Is there a gap in a weighted Motzkin chain?

Each site of an infinite chain has the states |0⟩, |u⟩, |d⟩, and H = Σhᵢ, where hᵢ acts on 2 consecutive sites as P₁ + P₂ + P₃, with orthogonal projectors on
P₁: |0u⟩ − 2|u0⟩
P₂: 2|d0⟩ − |0d⟩
P₃: |00⟩ − 3|ud⟩
Bound Δ, the infimum of the positive spectrum over all finite defects and domain walls between zero-energy states.

All bounds are rounded outwards (lower ones down, upper ones up). The percentage width comes from the printed bounds, as does the percentage after “at least”, which is rounded down.

The moves conserve the count N(u) − N(d). Up to period 3, the repeating patterns on which no term acts are u and d.

Upper bounds. H maps a finite defect in such patterns only to other shapes and positions of it, and any positive level among these is at least Δ (z is the Bloch phase per step, tried at ±1). A search of hundreds of defects for low levels gave this example:
- …uuu 0 uuu… only hops, in steps of 1. On it 5H = 5 − 2z − 2z⁻¹. At z = 1 this is 1/5.

On 3 sites, h₁+h₂ splits the strings on which it acts into connected classes:
000 0ud u0d ud0: [[2,−3,0,−3], [−3,11,−4,0], [0,−4,10,−4], [−3,0,−4,17]]/10, characteristic polynomial 2500x⁴ − 10000x³ + 12325x² − 4650x + 81, eigenvalues 0.0183, 0.674, 1.33, 1.98
00u 0u0 u00 uud udu (and 1 more with this spectrum): [[3,−4,0,0,−3], [−4,10,−4,0,0], [0,−4,9,−3,0], [0,0,−3,9,0], [−3,0,0,0,9]]/10, characteristic polynomial x(1250x⁴ − 5000x³ + 7175x² − 4350x + 927), eigenvalues 0, 0.496, 0.921, 1.08, 1.50
0uu u0u uu0 (and 2 more with this spectrum): [[1,−2,0], [−2,5,−2], [0,−2,4]]/5, eigenvalues 0, 3/5, 7/5

Lower bounds. Let εₘ be the least nonzero level of m consecutive terms with open ends. Terms more than 1 apart commute, so their products are ≥ 0, and ‖h‖ ≤ 1. Squaring the block and adding its translates, as Knabe did, then gives Δ ≥ (mεₘ − 1)/(m − 1), which no length below makes positive. More flexibly, a semidefinite program makes Σᵢⱼhᵢhⱼ/(m − |i − j|) − γΣhᵢ/m + Y⊗1 − 1⊗Y ≥ 0 on the block, where Y acts on the excited states of m − 1 terms, within each class of strings that they connect. Over all translates Y cancels and only distant products are missing, so H² ≥ γH and Δ ≥ γ.
m | largest matrix | εₘ ≥ | in the class of | unknowns in Y | γ | seconds
2 | 5 | 0.0182 | 000 | 3 | fails (≈ −0.46) | 0.01
3 | 12 | 0.0149 | 000u | 39 | 0.116 | 0.07
4 | 30 | 0.0141 | 000uu | 333 | 0.175 | 0.2
5 | 76 | 0.0139 | 000uuu | 2550 | 0.199999 | 6
6 | 196 | 0.0139 | 000uuuu | – | not run | 0.2

What mattered at m = 4. Each version of that inequality is limited by a worst block state (uncertified), whose products at distance 0, 1, … add up to about the best γ, in units of its energy. With Y = 0 it has 45, 52, 3, <1% of its energy on successive terms (averaged over degenerate states), whereas Y forces equal shares.
version | % of its energy in the leading parts of h | products by distance | γ
Y = 0 | P₂: 49, P₃: 36, P₁: 15 | 1.000, −1.344, 0.051, 0.002 | none
no products beyond distance 1 | P₂: 70, P₃: 23, P₁: 7 | 1.0000, −0.9158 | 0.0841
full | P₂: 72, P₃: 18, P₁: 10 | 1.000, −0.874, 0.029, 0.021 | 0.175

So 0.199999 ≤ Δ ≤ 1/5, a width of under 0.001% of the upper bound. The level ε₆ ≤ 0.0140, with 44, 52, 4, <1, <1, ≈0% of its energy on successive terms (averaged over its degenerate states), lies at least 92% below Δ: the ends put it inside the bulk gap.